The order of the levels of a one-electron model of As

In the continuum in three dimensions, H = −½∇² + V(r) in atomic units, with V(r) = −(1 + 32/(1 + 3(e^(1.4r) − 1)))/r. The parameters are round model values. A level's label starts with its number of radial nodes plus ℓ + 1. In what order do the bound levels come, as 33 spin-½ particles fill them, and how short a proof does each step have?

Bounds are rounded outwards (lower ones down, upper ones up), and each staircase's heights away from the curve that it bounds, sometimes with an extra margin. Gaps between levels come from the printed numbers.

At a fixed energy ε, w = √r times the radial function obeys w″ = Qw in the variable ln r, with Q = (ℓ + ½)² + 2r²(V − ε). By Sturm's theorem its zeros count the sector's levels below ε, and raising Q can only remove zeros. So a staircase above Q can prove that one level is below ε, and a staircase below Q that the next is above. The table lists consecutive levels from a validated integration, leaving out the deepest, with the running number of states. It then gives the gap to the next level, between the middles of their intervals and relative to the lower one's binding energy, a separating ε, and the fewest steps found for the two staircases, with at most 60 each and round radii.

level | E between | states | gap | ε | steps
2s | −53.87 and −53.86 | 4 | 9.9% | – | none found
2p | −48.53 and −48.52 | 10 | 85% | −28 | 7 + 6
3s | −7.419 and −7.418 | 12 | 25% | – | none found
3p | −5.538 and −5.537 | 18 | 62% | −3.1 | 14 + 9
3d | −2.086 and −2.085 | 28 | 70% | −1.4 | 16 + 18
4s | −0.6261 and −0.6260 | 30 | 55% | −0.38 | 32 + 41
4p | −0.2808 and −0.2807 | 36 | 59% | −0.17 | 22 + 19
5s | −0.1158 and −0.1157 | 38 | 33% | – | none found
5p | −0.07701 and −0.07700 | 44 | 25% | – | none found
4d | −0.05760 and −0.05759 | 54 | – | – | –
In this model the 33 particles leave three places free in 4p.

Two of these pairs of staircases are written out below. On a step of height ±k², let a be k times its length in ln r. Then y = w′/w becomes k(y + k tanh a)/(k + y tanh a) for +k², and k(y − k tan a)/(k + y tan a) for −k². A finite first step starts w at y = k, and the last step adds a zero if it's entered with y < −k. A wall is an infinitely high step, which starts w at zero or ends the count. Each row gives the radius where a step ends, its height (proved in interval arithmetic), a, the new y and the zeros so far. The proof itself uses unrounded a and y.

For 3p < −3.1, Q = 2.25 − 2r + 6.2r² − 64r/(3e^(1.4r) − 2), and a staircase above Q must give at least two zeros:
r | height | a | y | zeros
0.029 | 2.26 | – | 1.503 | 0
0.05 | 0.55 | 0.4040 | 1.006 | 0
0.069 | −0.46 | 0.2184 | 0.6435 | 0
0.089 | −1.24 | 0.2834 | 0.2732 | 0
0.11 | −1.95 | 0.2958 | −0.1438 | 0
0.14 | −2.58 | 0.3874 | −0.8294 | 0
0.265 | −3.33 | 1.164 | 90.23 | 1
0.51 | −5.06 | 1.473 | 0.1650 | 1
0.63 | −4.23 | 0.4346 | −0.7614 | 1
0.76 | −2.95 | 0.3222 | −1.567 | 1
0.93 | −0.83 | 0.1839 | −2.553 | 1
1.2 | 3.34 | 0.4658 | −4.477 | 1
1.8 | 15.48 | 1.595 | 17.79 | 2
∞ | wall | – | – | 2

For 3d > −3.1, Q = 6.25 − 2r + 6.2r² − 64r/(3e^(1.4r) − 2), and a staircase below Q must give no zeros:
r | height | a | y | zeros
0.1 | 1.7 | – | 1.304 | 0
0.145 | 0.55 | 0.2756 | 1.021 | 0
0.19 | −0.26 | 0.1378 | 0.7436 | 0
0.245 | −0.91 | 0.2425 | 0.4255 | 0
0.54 | −1.45 | 0.9517 | −0.8451 | 0
0.67 | −0.9 | 0.2046 | −1.278 | 0
0.84 | 0.12 | 0.07833 | −1.759 | 0
1.1 | 1.98 | 0.3795 | −2.282 | 0
∞ | 5.68 | – | k ≈ 2.383 | 0

For 3d < −1.4, Q = 6.25 − 2r + 2.8r² − 64r/(3e^(1.4r) − 2), and a staircase above Q must give at least one zero:
r | height | a | y | zeros
0.074 | 6.26 | – | 2.502 | 0
0.115 | 2.55 | 0.7040 | 1.779 | 0
0.15 | 1.23 | 0.2947 | 1.437 | 0
0.18 | 0.37 | 0.1109 | 1.193 | 0
0.215 | −0.21 | 0.08142 | 0.9529 | 0
0.255 | −0.75 | 0.1478 | 0.7081 | 0
0.3 | −1.21 | 0.1788 | 0.4562 | 0
0.35 | −1.58 | 0.1938 | 0.1956 | 0
0.56 | −1.83 | 0.6358 | −0.7254 | 0
0.67 | −1.4 | 0.2122 | −1.129 | 0
0.78 | −0.79 | 0.1351 | −1.511 | 0
0.92 | 0.15 | 0.06394 | −1.980 | 0
1.1 | 1.57 | 0.2239 | −2.613 | 0
1.4 | 4.3 | 0.5001 | −3.964 | 0
2.15 | 12.56 | 1.520 | 45.04 | 1
∞ | wall | – | – | 1

For 4s > −1.4, Q = 0.25 − 2r + 2.8r² − 64r/(3e^(1.4r) − 2), and a staircase below Q must give at most three zeros:
r | height | a | y | zeros
0.00165 | 0.14 | – | 0.3742 | 0
0.004 | −0.01 | 0.08855 | 0.2742 | 0
0.0071 | −0.21 | 0.2629 | 0.1299 | 0
0.0105 | −0.42 | 0.2536 | −0.03616 | 0
0.0145 | −0.66 | 0.2622 | −0.2573 | 0
0.02 | −0.97 | 0.3167 | −0.6344 | 0
0.0275 | −1.38 | 0.3741 | −1.390 | 0
0.039 | −1.97 | 0.4904 | −4.541 | 0
0.092 | −4.08 | 1.734 | 0.5282 | 1
0.12 | −4.91 | 0.5888 | −0.8208 | 1
0.165 | −5.94 | 0.7761 | −4.800 | 1
0.83 | −8.02 | 4.575 | 2.246 | 3
1.05 | −6.49 | 0.5990 | 0.3162 | 3
1.25 | −4.85 | 0.3840 | −0.5421 | 3
1.5 | −3.12 | 0.3220 | −1.261 | 3
1.85 | −0.72 | 0.1780 | −1.928 | 3
2.5 | 3.01 | 0.5224 | −2.348 | 3
∞ | 11.1 | – | k ≈ 3.332 | 3